Hydrogen in a spherical cavity with a Robin wall: local-energy bounds

In atomic units, H = −½∇² − 1/r acts in the 3D continuum region r < 5, with ∂ψ/∂r = −½ψ at r = 5. Bound E, the second level with ℓ = 0, from both sides. Levels are counted within that sector.

Bounds are rounded outwards (lower ones down, upper ones up). Gaps come from the printed numbers.

Put r = 5x and write the radial function as f(x). On 0 < x < 1,
  Hf = [−x f″ − 2f′ − 10f]/(50x).
The boundary condition is f′(1) = −(5/2)f(1). Any such f with one simple node and a bounded local energy e = Hf/f is the second eigenfunction of H − e, with eigenvalue 0, so E lies between the extremes of e. The node is put at x = 11/29. For e to stay finite, f needs f′(0) = −5f(0) (the cusp) and f″(11/29) = −(58/11)f′(11/29).

The simplest choice is f = 1047497 − 5237485x + 8881587x² − 7055729x³ + 2238742x⁴ = (11 − 29x)(95227 − 225082x + 214019x² − 77198x³). Then e = (−41576 − 298115x + 385990x²)/(2380675 − 5627050x + 5350475x² − 1929950x³), which is least near x = 0.63 and greatest at x = 1, so −0.160 ≤ E ≤ 0.266.

Degree 5 allows:
  f = (11 − 29x)(17182 − 40612x + 41607x² − 22222x³ + 5017x⁴) = 189002 − 945010x + 1635425x² − 1451045x³ + 699625x⁴ − 145493x⁵,
  f′ = −945010 + 3270850x − 4353135x² + 2798500x³ − 727465x⁴,
  f″ = 3270850 − 8706270x + 8395500x² − 2909860x³,
  50x·Hf = −362450x + 1058290x² + 517950x³ − 2631460x⁴ + 1454930x⁵,
  e = (−3295 + 934x + 7171x² − 5017x³)/(85910 − 203060x + 208035x² − 111110x³ + 25085x⁴).
Expand both polynomials in x^j(1 − x)^(4 − j):
j | numerator | denominator | ratio
0 | −3295 | 85910 | −0.0384
1 | −12246 | 140580 | −0.0871
2 | −9797 | 114315 | −0.0857
3 | −1053 | 39420 | −0.0267
4 | −207 | 4860 | −0.0426
The denominators are positive, so f has no other zero and e is a weighted mean of the ratios. Rows 1 and 3, rounded outwards, prove −0.0872 ≤ E ≤ −0.0267. Subdivision sharpens that to −0.0692 ≤ E ≤ −0.0383, with e least near x = 0.52.

Degree 7 does better:
  f = (11 − 29x)(7381 − 17446x + 18582x² − 12128x³ + 5253x⁴ − 1411x⁵ + 174x⁶) = 81191 − 405955x + 710336x² − 672286x³ + 409495x⁴ − 167858x⁵ + 42833x⁶ − 5046x⁷,
  f′ = −405955 + 1420672x − 2016858x² + 1637980x³ − 839290x⁴ + 256998x⁵ − 35322x⁶,
  f″ = 1420672 − 4033716x + 4913940x² − 3357160x³ + 1284990x⁴ − 211932x⁵,
  50x·Hf = −202466x + 964072x² − 1467040x³ + 940790x⁴ − 120406x⁵ − 145754x⁶ + 50460x⁷,
  e = (−9203 + 19559x − 15119x² + 2904x³ + 2183x⁴ − 870x⁵)/(184525 − 436150x + 464550x² − 303200x³ + 131325x⁴ − 35275x⁵ + 4350x⁶).
Expand both polynomials in x^j(1 − x)^(6 − j):
j | numerator | denominator | ratio
0 | −9203 | 184525 | −0.04987
1 | −35659 | 671000 | −0.05314
2 | −55369 | 1051675 | −0.05265
3 | −46042 | 884000 | −0.05208
4 | −22274 | 415400 | −0.05362
5 | −5691 | 102375 | −0.05559
6 | −546 | 10125 | −0.05393
Rows 5 and 0 prove −0.05559 ≤ E ≤ −0.04987.

The next level in the sector is Δ ≈ 0.668 higher. Polynomials that share a numerical solution's node, near x = 0.3798, are fitted to flatten e about its energy. Checked exactly, they give:
degree | lower | upper | gap/Δ | seconds
6 | −0.0548 | −0.0512 | 0.0054 | 0.009
8 | −0.053400 | −0.053381 | 2.8e-5 | 0.02
10 | −0.053391230 | −0.053391168 | 9.3e-8 | 0.02

At E ≈ −0.05339 the eigenfunction's series begins 1 − 5x + 8.78x² − 8.43x³ + 5.39x⁴ − 2.55x⁵, and f/81191 begins 1 − 5x + 8.75x² − 8.28x³ + 5.04x⁴ − 2.07x⁵. The printed f of degree 7 has ⟨r⟩ ≈ 3.408, against 3.409 for the eigenfunction (both uncertified). Its bounds are 0.0086 Δ apart, while its mean energy is only 3.8e-7 Δ above E (from unrounded values). With the node held at 11/29, the fit of degree 10 gives only −0.0540 ≤ E ≤ −0.0509, a gap of 0.0046 Δ.

Local-energy bounds on the same level as the outer wall moves:
outer wall's r | lower | upper
3.5 | 0.14204 | 0.14205
4.5 | −0.01691 | −0.01690
5 | −0.05340 | −0.05339
6.5 | −0.10190 | −0.10189
The level crosses zero between r = 3.5 and 4.5.